Ground-state bootstrap of coupled anharmonic modes

On the whole of ℝ², with ħ = 1, H = ½(p_x² + p_y²) + V and
  V = x⁴ − y² + y⁴ − 0.5x³y − 0.5xy.
Bound the ground energy E₀ on both sides.

Bounds, including derived ones, are rounded outwards (lower ones down, upper ones up). Widths and growth factors come from the printed numbers, and keep two significant digits.

The ground state is invariant under (x, y) → (−x, −y). The partial derivatives of V are
  V_x = 4x³ − 1.5x²y − 0.5y
  V_y = −0.5x³ + 4y³ − 0.5x − 2y
Stationarity, ⟨[H, O]⟩ = 0, gives
  O = xp_x: ⟨p_x²⟩ = 4⟨x⁴⟩ − 1.5⟨x³y⟩ − 0.5⟨xy⟩
  O = yp_y: ⟨p_y²⟩ = −0.5⟨x³y⟩ + 4⟨y⁴⟩ − 0.5⟨xy⟩ − 2⟨y²⟩
  O = xp_y − yp_x: −0.5⟨x⁴⟩ − 4⟨x³y⟩ + 1.5⟨x²y²⟩ + 4⟨xy³⟩ − 0.5⟨x²⟩ − 2⟨xy⟩ + 0.5⟨y²⟩ = 0
So E₀ = ⟨ε⟩, with ε = 3x⁴ − 1.5x³y + 3y⁴ − xy − 2y².

Every state has ⟨O†O⟩ ≥ 0, and the ground state also has ⟨O†[H, O]⟩ ≥ 0, as O cannot lower its energy. For O = ∂_x + W, with a polynomial W, these are ⟨P⟩ ≥ 0 and ⟨N⟩ ≥ 0, where
  P = xV_x + W² − W_x, N = ½V_xx − 2WV_x + 0.5|∇W|², and likewise in the other variables.

From below:
  O = ∂_x + 1.2x − 0.4y: P₁ = 4x⁴ − 1.5x³y + 1.44x² − 1.46xy + 0.16y² − 1.2
  O = ∂_y − 0.4x + 0.8y: P₂ = −0.5x³y + 4y⁴ + 0.16x² − 1.14xy − 1.36y² − 0.8
  ε − 0.5P₁ − 0.5P₂ = x⁴ − 0.5x³y + y⁴ − 0.8x² + 0.3xy − 1.4y² + 1
This equals 0.27 + vᵀGv, where the positive pivots of G's Gaussian elimination show that it is a sum of squares:
  v = (y², xy, x², 1), G = [1, 0, −0.1, −0.7; 0, 0.2, −0.25, 0.15; −0.1, −0.25, 1, −0.4; −0.7, 0.15, −0.4, 0.73], pivots ≈ 1.0, 0.20, 0.68, 0.0097
Hence E₀ ≥ 0.27.

From above:
  O = ∂_x + 2.7x − 0.1y: N₃ = −21.6x⁴ + 8.9x³y − 0.3x²y² + 6x² + 1.2xy − 0.1y² + 3.65
  O = ∂_y − 0.1x + 3.1y: N₄ = −0.1x⁴ + 3.1x³y + 0.8xy³ − 24.8y⁴ − 0.1x² + 2.7xy + 18.4y² + 3.81
  −ε − 0.19N₃ − 0.13N₄ = 1.117x⁴ − 0.594x³y + 0.057x²y² − 0.104xy³ + 0.224y⁴ − 1.127x² + 0.421xy − 0.373y² − 1.1888
This equals −1.68 + vᵀGv:
  v = (y², xy, x², 1), G = [0.224, −0.052, −0.03, −0.1865; −0.052, 0.117, −0.297, 0.2105; −0.03, −0.297, 1.117, −0.5635; −0.1865, 0.2105, −0.5635, 0.4912], pivots ≈ 0.22, 0.10, 0.23, 0.023
Hence E₀ ≤ 1.68.

Give weight 1 to x and y and weight 2 to each momentum. Both conditions, for all O up to a total weight, and stationarity, for products of two such O, form a semidefinite program in the moments. Its least and greatest ⟨H⟩ bound E₀, and its duals are checked exactly. The width between the bounds is relative to the zero-point energy, E₀ − min V ≈ 1.40.

constraints | free moments | lower | upper | width | seconds
⟨V⟩ with position moments only | 8 | −0.4277 | none | — | 0.02
weight 2, without ⟨O†[H, O]⟩ ≥ 0 | 7 | 0.35 | none | — | 0.02
weight 2 (8 operators) | 7 | 0.35 | 1.63 | 0.91 | 0.05
weight 3 (16 operators) | 15 | 0.963 | 1.10 | 0.098 | 0.07
weight 4 (30 operators) | 24 | 0.975038 | 0.9797 | 0.0033 | 0.2
weight 5 (50 operators) | 39 | 0.97511398 | 0.975133 | 1.4×10⁻⁵ | 0.7
weight 6 (80 operators) | 55 | 0.97511436 | 0.97511453 | 1.2×10⁻⁷ | 2

Trial states give E₀ ≤ 1.006 (Hartree product) and E₀ ≤ 0.97511438 (44 oscillator states a variable). The bootstrap's upper bound passes the first at weight 4.

With constraints left out at weight 4, each bound's distance from the opposite end of the best interval, [0.97511436, 0.97511438], grows by the factor in brackets:

restriction | lower | upper
no product of two momenta | 0.97438 (×9.6) | 0.9803 (×1.1)
⟨O†O⟩ only without momenta | 0.54 (×5700) | 1.22 (×53)
⟨O†[H, O]⟩ ≥ 0 only to weight 3, stationarity kept | 0.963 (×160) | 1.10 (×27)
⟨O†O⟩ only to weight 3 | 0.964 (×150) | 1.044 (×15)
no O of weight 4 acts on x | 0.9726 (×33) | 1.027 (×11)

The same constraints bound other means. The further columns are uncertified.

mean of | certified at weight 4 | a loose optimum at weight 2, without ⟨O†[H, O]⟩ ≥ 0 | Hartree product state
x² | [0.3037, 0.3053] | 0.47 | 0.29
y² | [0.3932, 0.3995] | 0.71 | 0.38
xy | [0.0682, 0.0706] | 0.21 | 0 within 10⁻⁴
x⁴ | [0.2498, 0.2509] | 0.24 | 0.22
p_x² | [0.87599, 0.87698] | 0.61 | 0.89

The covariance of x and y is in [0.0682, 0.0706], so they are correlated. The variance of y is at least 0.393, so the dipole sum rule makes its polarizability at least 4 × 0.393² ≥ 0.617. The harmonic approximation min V + ½Σω, with min V ≈ −0.428 and ω ≈ 1.55, 2.41, gives 1.552, which is provably too high.